The monomer–dimer gas on a three-dimensional net with coordination 2, 3, 6 and 7

The infinite net has sites A, B, C and D in each cell (r₁,r₂,r₃). The bonds are A–A(1,0,0), A–B, A–C, A–D, A–D(0,0,−1), A–D(1,0,−1), B–C(0,−1,0), C–D, D–D(1,0,0) and their translates, where a bare letter means cell 0. Dimers cover bonds, no two sharing a site, with activity z = 1/4. Bound the pressure p = lim (ln Z)/N per site.

Bounds are rounded outwards (lower ones down, upper ones up). Gaps and percentages come from the printed numbers.

By Heilmann–Lieb the matching polynomial's roots are real, with squares x ≤ 4(7 − 1) = 24. So p is the mean of g(x) = ½ ln(1 + (1/4)x), whose derivatives alternate in sign. By Godsil, ⟨xᵏ⟩ counts closed walks of length 2k on the tree of self-avoiding paths.

From A, the paths of 1, 2, … steps number 7, 30, 120, 488, 1939, and the closed walks of 2, 4, … steps 7, 7² + 2×6 + 1 + 2 + 3×5 = 79, 7³ + 2×7×30 + 2×6² + 1² + 2² + 3×5² + 120 = 1035, then 14639 and 216863.
From B, the paths of 1, 2, … steps number 2, 8, 40, 172, 708, and the closed walks of 2, 4, … steps 2, 2² + 6 + 2 = 12, 2³ + 2×2×8 + 6² + 2² + 40 = 120, then 1496 and 20690.
From C, the paths of 1, 2, … steps number 3, 12, 60, 260, 1025, and the closed walks of 2, 4, … steps 3, 3² + 6 + 1 + 5 = 21, 3³ + 2×3×12 + 6² + 1² + 5² + 60 = 221, then 2811 and 39287.
From D, the paths of 1, 2, … steps number 6, 30, 124, 482, 1894, and the closed walks of 2, 4, … steps 6, 6² + 3×6 + 2 + 2×5 = 66, 6³ + 2×6×30 + 3×6² + 2² + 2×5² + 124 = 862, then 12216 and 181508.
With three rings of 3 bonds per cell, the mean first departs from that on the tree of all non-reversing paths at k = 3: 564 − 6×3/4 = 1119/2.

For k = 0, 1, …, the moments mₖ = ⟨xᵏ⟩ begin 1, 9/2, 89/2, 1119/2, 15581/2, 114587, 3488225/2, 54357529/2. The means of (24 − x)xᵏ begin 39/2, 127/2, 1017/2, 11275/2, 72385, 2011951/2.

A Gauss, Radau or Lobatto rule replaces the spectrum by a few weighted nodes with the same moments up to order K, fixing none, one or both ends of x's range as nodes. The others are the roots of a polynomial that is orthogonal under the weight which vanishes at those ends. The rule integrates a Hermite interpolant of g, whose remainder has one sign, so rules with a node at 0 give lower bounds and the others upper bounds.
K = 1: Lobatto gives (13/16) g(0) + (3/16) g(24), so p ≥ 0.182.
   Gauss gives g(9/2), so p ≤ 0.377.
K = 2: Radau gives (97/178) g(0) + (81/178) g(89/9), so p ≥ 0.283.
   Radau gives 0.9400 g(127/39) + (97/1618) g(24) ≈ 0.2799 + 0.0583, so p ≤ 0.339.
K = 3: Lobatto gives 0.4821 g(0) + 0.49585 g(1017/127) + 0.022054 g(24) ≈ 0 + 0.272536 + 0.021458, so p ≥ 0.293.
   Gauss, from the roots of 97x² − 1437x + 2150, gives 0.7542 g(1.689) + 0.2458 g(13.13) ≈ 0.133 + 0.179, so p ≤ 0.312.
K = 4: Radau, from the roots of 1075x² − 20319x + 67274, gives 0.3519 g(0) + 0.48114 g(4.2801) + 0.166926 g(14.6213) ≈ 0 + 0.175029 + 0.128367, so p ≥ 0.3033.
   Radau, from the roots of 11767x² − 155283x + 198818, gives 0.71190 g(1.4368) + 0.280815 g(11.7597) + 0.007285 g(24) ≈ 0.10924 + 0.19252 + 0.00709, so p ≤ 0.3089.
K = 5: Lobatto, from the roots of 397636x² − 6919115x + 20105465, gives 0.3210 g(0) + 0.4825 g(3.687) + 0.19399 g(13.714) + 0.002533 g(24) ≈ 0 + 0.15759 + 0.14433 + 0.00246, so p ≥ 0.3043.
   Gauss, from the roots of 94704x³ − 2245831x² + 12678939x − 10102634, gives 0.59344 g(0.95038) + 0.28639 g(7.2223) + 0.12017 g(15.542) ≈ 0.0633 + 0.1477 + 0.0953, so p ≤ 0.3063.

Gaps are relative to the last row's midpoint, p ≈ 0.306, and some odd K are skipped.
K | p ≥ | p ≤ | gap/p
6 | 0.30535 | 0.30600 | 0.21%
7 | 0.30545 | 0.30569 | 0.078%
8 | 0.305571 | 0.305653 | 0.027%
10 | 0.305598 | 0.305610 | 0.0039%
12 | 0.3056020 | 0.3056036 | 0.00052%
These rules and 12 exact moments took 4 s. The Mayer series begins 9/16 − 89/128 + 373/256 − 15581/4096 ≈ −2.480, with growing terms. Over a range of z, K = 8 gives:
z | p ≥ | p ≤
1/16 | 0.111239 | 0.111241
1/8 | 0.190199 | 0.190204
1/4 | 0.305571 | 0.305653
1/2 | 0.46080 | 0.46167
1 | 0.6543 | 0.6594
5/2 | 0.957 | 0.983

The covered share of the sites is ρ = ⟨zx/(1 + zx)⟩. Its derivatives in x alternate too, and the rules without the top node are Padé approximants. These are the first few.
ρ ≤ 9z/(2 + 9z) ≤ 0.5295
ρ ≥ 81z/(18 + 178z) = 0.3240
ρ ≤ (873z + 4300z²)/(194 + 2874z + 4300z²) ≤ 0.4123
ρ ≥ (9675z + 87196z²)/(2150 + 40638z + 134548z²) ≥ 0.3797
ρ ≤ (852336z + 11783823z² + 20205268z³)/(189408 + 4491662z + 25357878z² + 20205268z³) ≤ 0.3939
K = 12 gives 0.390087 ≤ ρ ≤ 0.390104. The Bethe approximation, which ignores rings, gives p ≈ 0.30599, and that lies 0.13% of p above the upper bound.